A Schur complement for Rydberg atoms with blockade on a graph of five sites and five bonds

The bonds ⟨ij⟩ are 1–2, 2–3, 2–4, 2–5, 4–5. Each atom is 0 or 1 (excited, at energy δ), and bonded atoms are never both excited. Each allowed flip has amplitude −g. Enclose the lowest eigenvalue E₀ for
  (a) g = 1; δ = −3
  (b) g = 1; δ = 4
  (c) g = 1; δ = −6

Bounds, including intermediate ones, are rounded outwards (lower ones down, upper ones up). Percentages come from the rounded numbers as printed.

(a) No off-diagonal element is positive, so by Perron–Frobenius some ground state is nonnegative and has every symmetry. Up to the site permutations (1 3) and (4 5), the amplitudes (with their weights) are ψ₁ on 00000 (1), ψ₂ on 10000 (2), ψ₃ on 01000 (1), ψ₄ on 00010 (2), ψ₅ on 10100 (1), ψ₆ on 10010 (4), ψ₇ on 10110 (2). The weight w counts the configurations that share an amplitude. H is symmetric for the squared norm Σ wψ², and ⟨H⟩ = Σ wψ(Hψ)/Σ wψ². On the amplitudes, H acts as
  (Hψ)₁ = −2ψ₂ − ψ₃ − 2ψ₄
  (Hψ)₂ = −ψ₁ − 3ψ₂ − ψ₅ − 2ψ₆
  (Hψ)₃ = −ψ₁ − 3ψ₃
  (Hψ)₄ = −ψ₁ − 3ψ₄ − 2ψ₆
  (Hψ)₅ = −2ψ₂ − 6ψ₅ − 2ψ₇
  (Hψ)₆ = −ψ₂ − ψ₄ − 6ψ₆ − ψ₇
  (Hψ)₇ = −ψ₅ − 2ψ₆ − 9ψ₇

Single out ψ₇, which has the lowest diagonal entry. Call its index a, and write Hₐₖ for the coefficient of ψₖ in (Hψ)ₐ. The block Q of the other amplitudes has no positive off-diagonal element. So for any positive vector u, it exceeds the diagonal matrix of the ratios dₖ = (Qu)ₖ/uₖ by a sum of squares. Eliminating those amplitudes then proves H ≥ E, if E is below every dₖ and Σₖ HₐₖHₖₐ/(dₖ − E) ≤ Hₐₐ − E. With u = (1, …, 1) the ratios are −5, −7, −4, −6, −8, −8, and E = −10.57 passes:
  2/(−8 + 10.57) + 2/(−8 + 10.57) ≤ 1.5565 ≤ −9 + 10.57 = 1.57.

With u = (2, 3, 1, 2, 7, 4) the ratios are −11/2, −26/3, −5, −8, −48/7, −29/4, and E = −10.26 passes:
  2/(−48/7 + 10.26) + 2/(−29/4 + 10.26) ≤ 1.2522 ≤ −9 + 10.26 = 1.26.

For an upper bound, ψ = (1, 4, 0, 2, 13, 7, 23) has Hψ = (−12, −40, −1, −21, −132, −71, −234) and ⟨H⟩ = (−12 − 320 − 84 − 1716 − 1988 − 10764)/(1 + 32 + 8 + 169 + 196 + 1058) = −61/6 ≤ −10.1666. Second-order perturbation theory, Hₐₐ − Σₖ HₐₖHₖₐ/(Hₖₖ − Hₐₐ), gives −9 − 2/3 − 2/3 ≈ −10.333, provably too low.

Hence −10.26 ≤ E₀ ≤ −10.1666, a gap of 8.0% of the trial energy's depth below the best unsymmetrized configuration (at −9). Numerically (uncertified) E₀ ≈ −10.1672, so the lower bound has over 99% of the slack.

(b) Now
  (Hψ)₁ = −2ψ₂ − ψ₃ − 2ψ₄
  (Hψ)₂ = −ψ₁ + 4ψ₂ − ψ₅ − 2ψ₆
  (Hψ)₃ = −ψ₁ + 4ψ₃
  (Hψ)₄ = −ψ₁ + 4ψ₄ − 2ψ₆
  (Hψ)₅ = −2ψ₂ + 8ψ₅ − 2ψ₇
  (Hψ)₆ = −ψ₂ − ψ₄ + 8ψ₆ − ψ₇
  (Hψ)₇ = −ψ₅ − 2ψ₆ + 12ψ₇

Single out ψ₁. With u = (1, …, 1) the ratios are 1, 4, 2, 4, 5, 9, and E = −1.54 passes:
  2/(1 + 1.54) + 1/(4 + 1.54) + 2/(2 + 1.54) ≤ 1.5329 ≤ 1.54.

With u = (3, 3, 3, 1, 1, 1) the ratios are 3, 4, 10/3, 0, 1, 9, and E = −1.13 passes:
  2/(3 + 1.13) + 1/(4 + 1.13) + 2/(10/3 + 1.13) ≤ 1.1273 ≤ 1.13.

For an upper bound, ψ = (22, 5, 4, 5, 1, 1, 0) has Hψ = (−24, −5, −6, −4, −2, −2, −3) and ⟨H⟩ = (−528 − 50 − 24 − 40 − 2 − 8)/(484 + 50 + 16 + 50 + 1 + 4) = −652/605 ≤ −1.0776. Second-order perturbation theory gives −1/2 − 1/4 − 1/2 = −1.25, provably too low.

Hence −1.13 ≤ E₀ ≤ −1.0776, a gap of 4.9% of the trial energy's depth below the best unsymmetrized configuration (at 0). Numerically E₀ ≈ −1.0831, so the lower bound has 90% of the slack.

(c) Now
  (Hψ)₁ = −2ψ₂ − ψ₃ − 2ψ₄
  (Hψ)₂ = −ψ₁ − 6ψ₂ − ψ₅ − 2ψ₆
  (Hψ)₃ = −ψ₁ − 6ψ₃
  (Hψ)₄ = −ψ₁ − 6ψ₄ − 2ψ₆
  (Hψ)₅ = −2ψ₂ − 12ψ₅ − 2ψ₇
  (Hψ)₆ = −ψ₂ − ψ₄ − 12ψ₆ − ψ₇
  (Hψ)₇ = −ψ₅ − 2ψ₆ − 18ψ₇

Single out ψ₇. With u = (1, …, 1) the ratios are −5, −10, −7, −9, −14, −14, and E = −18.83 passes:
  2/(−14 + 18.83) + 2/(−14 + 18.83) ≤ 0.8282 ≤ −18 + 18.83 = 0.83.

With u = (1, 1, 1, 1, 4, 2) the ratios are −5, −15, −7, −11, −25/2, −13, and E = −18.68 passes:
  2/(−25/2 + 18.68) + 2/(−13 + 18.68) ≤ 0.6758 ≤ −18 + 18.68 = 0.68.

For an upper bound, ψ = (0, 1, 0, 1, 8, 4, 25) has Hψ = (−4, −22, 0, −14, −148, −75, −466) and ⟨H⟩ = (−44 − 28 − 1184 − 1200 − 23300)/(2 + 2 + 64 + 64 + 1250) ≤ −18.6367. Second-order perturbation theory gives −18 − 1/3 − 1/3 ≈ −18.667, within the bounds.

Hence −18.68 ≤ E₀ ≤ −18.6367, a gap of 6.8% of the trial energy's depth below the best unsymmetrized configuration (at −18). Numerically E₀ ≈ −18.6412, so the lower bound has 90% of the slack.